Weighted cluster bounds for the Kondo–Heisenberg model on the square lattice of staggered dimers at n = 1

Spin-½ electrons move on an infinite two-dimensional lattice with sites A and B in each cell. Each site i also has a localized spin ½, labelled i′. Each cell's bonds, with the far end's cell offset in brackets, are of three types:
  α (dimers): A–B, with t = 1, J′ = 0.5
  β (between dimers): B–A(1,0), B–A(0,1), with t = 0.7, J′ = 0.24
  γ (between dimers): B–A(1,1), with t = 0.7, J′ = 0.24
Each site has four bonds.

  H = Σ_bonds [−t T_ij + J′ S_i′·S_j′] + Σ_sites J_K S_i·S_i′,

with T_ij = Σ_σ (c†_iσ c_jσ + h.c.) and S_i the spin at i. Here J_K = 3. There is n = 1 electron per site, and e is the ground-state energy per site. How well do clusters of 2 to 6 sites bound e from below?

Bounds are rounded outwards (lower ones down, upper ones up), and levels are rounded down unless marked “about”. Gaps and percentages come from the printed numbers.

Single bonds. Sharing each site's terms equally among its bonds writes H as a sum of two-site operators h.
  α, 1 per cell: h = −T_12 + 0.5 S_1′·S_2′ + 0.75(S_1·S_1′ + S_2·S_2′). With N = 0 to 4 electrons the lowest levels are −0.375, −0.3125 − 0.125√79 ≥ −1.4236, −2.4913, −0.3125 − 0.125√79 ≥ −1.4236 and −0.375.
  β, 2 per cell: h = −0.7 T_12 + 0.24 S_1′·S_2′ + 0.75(S_1·S_1′ + S_2·S_2′). The levels are −0.18, −1.0809, −1.7857, −1.0809 and −0.18.
  γ, 1 per cell: the same h as β.
The minima add, so e ≥ [−2.4913 + 2 × (−1.7857) − 1.7857]/2 = −3.9242.

Upper bounds come from trial states. Uncorrelated sites, filled at random so as to minimize just the on-site terms, have energy −2.25. A Fermi sea among frozen local spins (hardly any net spin) gives e ≤ −1.7351. Separate strips holding 3/4 of the bonds, in matrix-product states of bond dimension 120, give e ≤ −2.5136. A gap is the distance from a lower bound to −2.5136, relative to the energy −2.25 + 2.5136 = 0.2636 gained over the uncorrelated sites.

Anderson's clusters. Averaging a ground state over the lattice's symmetries keeps its energy and gives equivalent terms equal means. All sites are equivalent. So if a cluster operator h has the same total coefficient, for each type of term, as one cell of H, then 2e = ⟨h⟩, which is at least the lowest level λ of h over all sectors of particle number and Sᶻ. Particle–hole symmetry makes a chemical potential unnecessary. A cluster's means refer to the lowest state of h, or to a mixture if there are several. Several clusters (I, II, …) may share h, and then their λ add. In equal sharing, each of them counts once for every symmetric copy that it has per cell. The table gives the lower bound on e when each total is shared equally, and when the shares are optimized. Sites are named by position, so B10 is site B of cell (1,0).
row | sites | shape | bonds | largest sector | equal weights | optimized | gap | seconds
(a) | A00 B00 A01; A00 B00 A11 | path; path | 1α 1β; 1α 1γ | 56 | −3.5106 | −3.1536 | 243% | 0.2
(b) | B00 A01 B01 A11 | 4-ring | 1α 2β 1γ | 346 | −2.9506 | −2.9240 | 156% | 0.1
(c) | A00 B00 A01 A11 | star | 1α 1β 1γ | 346 | −3.2460 | −2.8090 | 112% | 0.3
(d) | A00 B00 A01 B01 A11 | 4-ring, one dangling site | 2α 2β 1γ | 2252 | −2.9173 | −2.7715 | 98% | 3
(e) | A00 B00 A01 A10 A11 | star | 1α 2β 1γ | 2252 | −3.1041 | −2.6350 | 46% | 2
(f) | B00 A01 B01 A10 B10 A11 | two 4-rings | 2α 4β 1γ | 15184 | −2.8713 | −2.8595 | 131% | 46
With equal weights (e) loses to some smaller cluster. Optimized, (c) with 4 sites beats every equal-weight row. At equal size, optimized (c) beats (b) and (e) beats (d) despite having fewer bonds.

Number the sites as listed, from 1. Row (a) has bonds α 12, β 23 in I and α 12, γ 23 in II. Its optimized weights round to
  h on I = −0.67 T_12 − 1.4 T_23 − 0.04 S_1·S_1′ + 3.61 S_2·S_2′ + 0.43 S_3·S_3′ + 0.33 S_1′·S_2′ + 0.48 S_2′·S_3′.
  h on II = −0.33 T_12 − 0.7 T_23 − 0.02 S_1·S_1′ + 1.8 S_2·S_2′ + 0.22 S_3·S_3′ + 0.17 S_1′·S_2′ + 0.24 S_2′·S_3′.
With 0, 1, 2, … electrons the lowest levels are about −0.42, −3.44, −4.205, −4.209, −4.205, −3.44, −0.42 on I; −0.21, −1.72, −2.100, −2.102, −2.100, −1.72, −0.21 on II. The proved minima give e ≥ [−4.2091 − 2.1022]/2 ≥ −3.1557. A separate certificate, not shown, has less rounded coefficients, and its own minima over all particle numbers give −3.1536.

Row (b) has bonds α 23, β 12 34, γ 14. Its optimized weights round to
  h = −T_23 − 1.4(T_12 + T_34)/2 − 0.7 T_14 + 2.32(S_1·S_1′ + S_4·S_4′)/2 + 3.68(S_2·S_2′ + S_3·S_3′)/2 + 0.5 S_2′·S_3′ + 0.48(S_1′·S_2′ + S_3′·S_4′)/2 + 0.24 S_1′·S_4′.
The levels are about −0.63, −2.55, −4.28, −5.10, −5.848, −5.10, −4.28, −2.55, −0.63. The proved minimum gives e ≥ −5.8479/2 ≥ −2.9240.

Row (c) has bonds α 12, β 23, γ 24. Its optimized weights round to
  h = −T_12 − 1.4 T_23 − 0.7 T_24 + 0.08 S_1·S_1′ + 5.69 S_2·S_2′ + 0.24 S_3·S_3′ − 0.01 S_4·S_4′ + 0.5 S_1′·S_2′ + 0.48 S_2′·S_3′ + 0.24 S_2′·S_4′.
The levels are about −0.53, −5.00, −5.55, −5.618, −5.619, −5.618, −5.55, −5.00, −0.53. The proved minimum gives e ≥ −5.6187/2 ≥ −2.8094. A separate certificate with less rounded coefficients gives −2.8090.

Row (e) has bonds α 12, β 23 24, γ 25. In its certificate, h is the sum over rows of the coefficient times the average of the operators.
operators | equal share | mean at equal shares (uncertified) | optimized coefficient, rounded
S_i·S_i′, total 6:
  S_1·S_1′ | 1/5 | −0.43 | 0.22
  S_2·S_2′ | 1/5 | −0.24 | 5.68
  S_3·S_3′, S_4·S_4′ | 2/5 | −0.65 | 0.07
  S_5·S_5′ | 1/5 | −0.65 | 0.03
The terms that leave no choice add −T_12 − 1.4(T_23 + T_24)/2 − 0.7 T_25 + 0.5 S_1′·S_2′ + 0.48(S_2′·S_3′ + S_2′·S_4′)/2 + 0.24 S_2′·S_5′.
The levels are about −0.49, −4.81, −5.18, −5.233, −5.251, −5.270, −5.251, −5.233, −5.18, −4.81, −0.49. The proved minimum gives e ≥ −5.2700/2 = −2.6350. Equal weights let ⟨S_2·S_2′⟩ exceed ⟨S_5·S_5′⟩ by 0.41, and the optimum brings both to about −0.57.

Reweighting (e) gains 0.4691, or 79% of its gap at equal weights.

The gap 0.1214 of (e) splits among the terms of H by the difference of their uncertified means:
term | coefficient per site | mean in the bound | in the best trial state | part of the gap
T_ij on α bonds | −0.5 | 0.65965 | 0.56484 | 0.0474
T_ij on β bonds | −0.7 | 0.46096 | 0.16049 | 0.2103
T_ij on γ bonds | −0.35 | 0.46096 | 0.32970 | 0.0459
S_i·S_i′ | 3 | −0.57395 | −0.65138 | −0.2323
S_i′·S_j′ on α bonds | 0.25 | −0.21468 | −0.14118 | 0.0184
S_i′·S_j′ on β bonds | 0.24 | −0.12675 | −0.02958 | 0.0233
S_i′·S_j′ on γ bonds | 0.12 | −0.12675 | −0.05795 | 0.0083
These approximate parts add up to 0.1213.

Result: −2.6350 ≤ e ≤ −2.5136, a gap of 46%. The lower bound comes from row (e), as worked above.